A polyomino of 13 squares in the magnetic field B = 1.5

■ ■ · · ·
■ ■ ■ ■ ·
■ ■ ■ ■ ■
■ ■ · · ·

These unit squares have the origin at the picture's lower left corner. Bound the lowest eigenvalue λ₁ of the continuum (−i∇ − A)², with curl A = B and hard walls.

Bounds, including that on |A|, are rounded outwards (lower ones down, upper ones up). Percentages come from the printed bounds.

The flux is 1.5×13/2π = 3.10 quanta. Take A = B(−0.7y + 1.4, 0.3x − 0.3).

hull corner | A/B | squared
(0, 4) | (−1.4, −0.3) | 2.05
(0, 0) | (1.4, −0.3) | 2.05
(2, 0) | (1.4, 0.3) | 2.05
(5, 1) | (0.7, 1.2) | 1.93
(5, 2) | (0, 1.2) | 1.44
(4, 3) | (−0.7, 0.9) | 1.3
(2, 4) | (−1.4, 0.3) | 2.05

So |A| ≤ 1.44B, and by the triangle inequality no √λₙ moves faster than 1.44 per unit of B. If the bound so carried for level n exceeds Ritz value n − 1, Lehmann–Goerisch restores tight lower bounds below n. Each step thus spends at least one level. At B = 0, where Lehmann–Goerisch starts the chain from Liu's bound on a higher level, 2.1623 ≤ λ₁ ≤ 2.1626. Each row carries one bound to the next field, checks it against the Ritz value below it, and encloses λ₁ there.

at the old B | new B | carried bound | Ritz | λ₁
λ₂₃ ≥ 28.75 | 0.11 | (√28.75 − 0.1584)² ≥ 27.07 | λ₂₂ ≤ 26.89 | 2.164 to 2.165
λ₂₁ ≥ 26.19 | 0.18 | (√26.19 − 0.1008)² ≥ 25.16 | λ₂₀ ≤ 24.92 | 2.167 to 2.168
λ₁₉ ≥ 24.35 | 0.23 | (√24.35 − 0.072)² ≥ 23.64 | λ₁₈ ≤ 23.49 | 2.169 to 2.171
λ₁₈ ≥ 23.29 | 0.27 | (√23.29 − 0.0576)² ≥ 22.73 | λ₁₇ ≤ 22.52 | 2.172 to 2.174
λ₁₆ ≥ 22.03 | 0.42 | (√22.03 − 0.216)² ≥ 20.04 | λ₁₅ ≤ 19.89 | 2.187 to 2.189
λ₁₅ ≥ 19.87 | 0.55 | (√19.87 − 0.1872)² ≥ 18.23 | λ₁₄ ≤ 18.12 | 2.206 to 2.207
λ₁₄ ≥ 18.01 | 0.59 | (√18.01 − 0.0576)² ≥ 17.52 | λ₁₃ ≤ 17.42 | 2.212 to 2.213
λ₁₃ ≥ 17.37 | 0.69 | (√17.37 − 0.144)² ≥ 16.19 | λ₁₂ ≤ 16.07 | 2.231 to 2.232
λ₁₂ ≥ 15.99 | 0.75 | (√15.99 − 0.0864)² ≥ 15.30 | λ₁₁ ≤ 15.17 | 2.243 to 2.244
λ₁₁ ≥ 15.13 | 0.88 | (√15.13 − 0.1872)² ≥ 13.70 | λ₁₀ ≤ 13.64 | 2.274 to 2.275
λ₁₀ ≥ 13.54 | 0.99 | (√13.54 − 0.1584)² ≥ 12.39 | λ₉ ≤ 12.34 | 2.303 to 2.304
λ₈ ≥ 11.99 | 1.1 | (√11.99 − 0.1584)² ≥ 10.91 | λ₇ ≤ 10.80 | 2.336 to 2.337
λ₇ ≥ 10.74 | 1.2 | (√10.74 − 0.144)² ≥ 9.816 | λ₆ ≤ 9.695 | 2.368 to 2.369
λ₆ ≥ 9.624 | 1.36 | (√9.624 − 0.2304)² ≥ 8.247 | λ₅ ≤ 8.143 | 2.426 to 2.427
λ₅ ≥ 8.115 | 1.5 | (√8.115 − 0.2016)² ≥ 7.007 | λ₄ ≤ 6.707 | 2.48225 to 2.48254

After 15 steps with 1476 quintic functions (5.3 s), 2.48225 ≤ λ₁ ≤ 2.48254, a width of 0.091% of the magnetic shift, which is about 2.48254 − 2.1623 = 0.32024. Also 3.911 ≤ λ₂ ≤ 3.912 and 4.889 ≤ λ₃ ≤ 4.890. The Landau bound λ₁ ≥ B reaches 60% of λ₁, and the diamagnetic bound, which is the field-free 2.1623, reaches 87%. Uncertified, the field-free state has the position covariance C ≈ [0.416, −0.001; −0.001, 0.348], so its shift B² det C/tr C ≈ 0.426 in the best linear gauge is 1.33 times the true one.